Effective mass along ∇x from the ground state's density, in a base-centred orthorhombic lattice with space group Amm2

In the infinite continuum, H = −∇² + (∇²√ρ)/√ρ has ground state √ρ, where

ρ = 1 − 0.3 C₁ + 0.15 C₂ + 0.4 C₃
C₁ = cos x
C₂ = cos y cos z
C₃ = cos x cos y sin z

The coordinates are the phases of the reciprocal basis vectors, in which ∇² = ∂x² + 1.5∂y² + 2∂z². For small k along ∇x the lowest band is φ|k|². Bound φ = m/m*, which is also a mean-field condensate's superfluid fraction at this density.

Bounds are rounded outwards (lower ones down, upper ones up). Percentages come from the printed numbers.

For periodic u, the state √ρ exp(iκ(x + u)) has energy κ²J, where J = ⟨ρ|∇(x + u)|²⟩ is a mean over the cell. The best u is exact to order κ², so φ = min J. Subdividing the cell proves 0.27 ≤ ρ ≤ 1.73, so φ ≥ 0.27. By Cauchy–Schwarz, any conserved current also gives a lower bound. A uniform one gives φ ≥ 1/⟨1/ρ⟩ ≥ 0.91, and straight streamlines (Leggett) the mean of each line's harmonic mean, φ ≥ 0.92. At fixed x, ρ averages to 1 − 0.3 cos x, so the best u(x) gives the harmonic mean of that, φ ≤ 0.954.

Any u has a residual r = ∇·ρ∇(x + u), and correcting it would lower J by exactly ⟨r (−∇·ρ∇)⁻¹ r⟩. Replacing ρ there by its extremes puts the minimum between J − R/0.27 and J − R/1.73, where R = ⟨r (−∇²)⁻¹ r⟩. These ten waves are needed, with −∇²f = tf:

wave | t | mean square
f₁ = sin x | 1 | 1/2
f₂ = sin x cos y sin z | 4.5 | 1/8
f₃ = sin 2x | 4 | 1/2
f₄ = sin x cos y cos z | 4.5 | 1/8
f₅ = sin 2x cos y sin z | 7.5 | 1/8
f₆ = sin x sin 2z | 9 | 1/4
f₇ = sin 2x cos 2y | 10 | 1/4
f₈ = sin 2x cos 2z | 12 | 1/4
f₉ = sin x cos 2y sin 2z | 15 | 1/8
f₁₀ = sin 2x cos 2y cos 2z | 18 | 1/8

∇x·∇C₁ = −f₁, ∇x·∇C₂ = 0 and ∇x·∇C₃ = −f₂. So u = 0 has r = 0.3 f₁ − 0.4 f₂ and R = 0.3²×(1/2)/1 + 0.4²×(1/8)/4.5 ≈ 0.04944, giving 0.816 ≤ φ ≤ 0.972, which gains nothing from below. Next vary u in f₁ and f₂.

−∇·(C₁∇f₁) = f₃
−∇·(C₂∇f₁) = f₄
−∇·(C₃∇f₁) = f₅
−∇·(C₁∇f₂) = (11/4) f₅
−∇·(C₂∇f₂) = (5/4) f₆ + 2 f₉
−∇·(C₃∇f₂) = (1/4) f₃ + (5/8) f₇ − (3/4) f₈ − (9/8) f₁₀

With coefficients c₁ and c₂, J = 1 − 0.3 c₁ + 0.1 c₂ + 0.5 c₁² + 0.5625 c₂². Near its minimum, u = 0.3 f₁ − 0.09 f₂ has J ≈ 0.95056 and
r = 0.005 f₂ + 0.099 f₃ − 0.045 f₄ − 0.19425 f₅ + 0.016875 f₆ + 0.0225 f₇ − 0.027 f₈ + 0.027 f₉ − 0.0405 f₁₀.
Then R ≈ 0.001964 (its largest parts being 62% from f₃, 32% from f₅ and 2.9% from f₄), so 0.9432 ≤ φ ≤ 0.9495. The best u has the symmetry of ∇x·∇ρ, and all such waves up to a cutoff give:

symmetrized waves in u | J ≤ | φ ≥ | φ ≤ | width/(1 − φ) | time
4 with t ≤ 4.5 | 0.9493 | 0.9464 | 0.9489 | 4.8% | 1 ms
10 with t ≤ 9 | 0.94849 | 0.94802 | 0.94842 | 0.77% | 1 ms
23 with t ≤ 17 | 0.948360 | 0.948243 | 0.948342 | 0.19% | 1 ms
52 with t ≤ 31.5 | 0.9483190 | 0.9483148 | 0.9483184 | 0.0070% | 1 ms
116 with t ≤ 52.5 | 0.94831739 | 0.94831709 | 0.94831734 | 0.00048% | 3 ms

So 1.05449933 ≤ m*/m ≤ 1.05449961. Second order in ρ − 1 gives 1 − 0.04944, which is provably too high, by about 4.3% of 1 − φ. Along ∇y, φ lies in [0.9902, 0.9903], so that direction is lighter. Along ∇z, φ lies in [0.9869, 0.9870], so that direction is lighter.

Changing the modulation gives:

ρ | second order | certified φ
1 − 0.15 C₁ + 0.075 C₂ + 0.2 C₃ | 0.9876 | [0.9875, 0.9876]
1 + 0.15 C₂ + 0.4 C₃ | 0.9956 | [0.9954, 0.9955]
1 − 0.3 C₁ + 0.4 C₃ | 0.9506 | [0.9484, 0.9485]
1 − 0.3 C₁ + 0.15 C₂ | 0.9550 | [0.9538, 0.9539]